An electron outside a charged metal sphere

The sphere has radius a = 15 and charge 1, and the electron has ℓ = 4. At height z, with the centrifugal term included, v = 0.25/z − 0.25/(z + 30) − 17.5/(z + 15)² + 1/(z + 15). In atomic units H = −½ d²/dz² + V on the continuum z > 0, with a hard wall at 0 and V = −v. Enclose E, the lowest level.

Bounds are rounded outwards (lower ones down, upper ones up). Gaps and percentages come from the printed numbers.

Near 0, v ≈ 0.25/z − 7/360, and far out v ≈ 1/(z + 15) − 10/(z + 15)² + 1687.5/(z + 15)⁴.

The positive function ψ = z (z + 4.5)^(−0.4095) exp(−0.169z) has
  Hψ/ψ = V − 0.0142805 + 0.26/z − 0.1602055/(z + 4.5) − 0.288595125/(z + 4.5)².
Interval arithmetic shows that this exceeds −0.0317 everywhere, so by Barta's theorem E does too.
Some values, each from the unrounded v:
z | z·v | V | Hψ/ψ
0.2 | 0.246 | −1.23 | 0.00680
0.7 | 0.239 | −0.342 | −0.0260
2 | 0.231 | −0.115 | −0.0312
4 | 0.237 | −0.0593 | −0.0314
6 | 0.256 | −0.0427 | −0.0315
7 | 0.268 | −0.0383 | −0.0315
10 | 0.308 | −0.0308 | −0.0315
20 | 0.436 | −0.0218 | −0.0301
40 | 0.603 | −0.0151 | −0.0266

Temple's E ≥ ⟨H⟩ − variance/(ρ − ⟨H⟩) needs a floor ρ under all but one level. Counting nodes in a staircase below V gives ρ = −0.0165. The trial φ = z exp(−0.25z) has Hφ = z (−0.03125)exp(−0.25z) + (V + 0.25/z)φ, so ⟨H⟩ ≈ 0.03125 − 0.06171 = −0.03046, the first term being kinetic, with variance 3.18e-5. Subtracting 3.18e-5/0.0140 gives E ≥ −0.0328.

Lehmann's and Ritz's bounds from z (1 + (α − 0.25)z)exp(−αz), with a geometric sequence of α chosen afresh in each row. The moments (uncertified) are Ritz's, and the variance is that of the mixture with the highest Temple bound. Gaps are relative to the binding at the best upper bound.
functions | first α | ratio | ⟨z⟩ | ⟨v⟩ | variance | lower | upper | gap/binding | seconds, given the α
1 | 0.25 | – | 6.00 | 0.0617 | 3.2e-5 | −0.0328 | −0.0304 | 0.077 | 0.01
2 | 0.24 | 1.2 | 7.31 | 0.0532 | 1.8e-7 | −0.031257 | −0.031245 | 3.8e-4 | 0.01
3 | 0.2 | 1.3 | 7.38 | 0.0531 | 2.9e-8 | −0.0312509 | −0.0312490 | 6.1e-5 | 0.01
5 | 0.2 | 1.2 | 7.37 | 0.0531 | 3.7e-10 | −0.031249593 | −0.031249573 | 6.4e-7 | 0.02

So −0.031249593 ≤ E ≤ −0.031249573. Half of the variance comes from z < 3.0 with one function, and from z < 8.6 with 5. Relative to the binding energy, the earlier lower bound falls short of the best upper one by 1.4% (Barta). The state is bound by about 850 meV, 0.39 nm above the wall on average.

Varying a:
a | lower | upper
5.25 | −0.020480 | −0.020479
10.5 | −0.025934 | −0.025933
15 | −0.031250 | −0.031249
21 | −0.034412 | −0.034411
42 | −0.035761 | −0.035760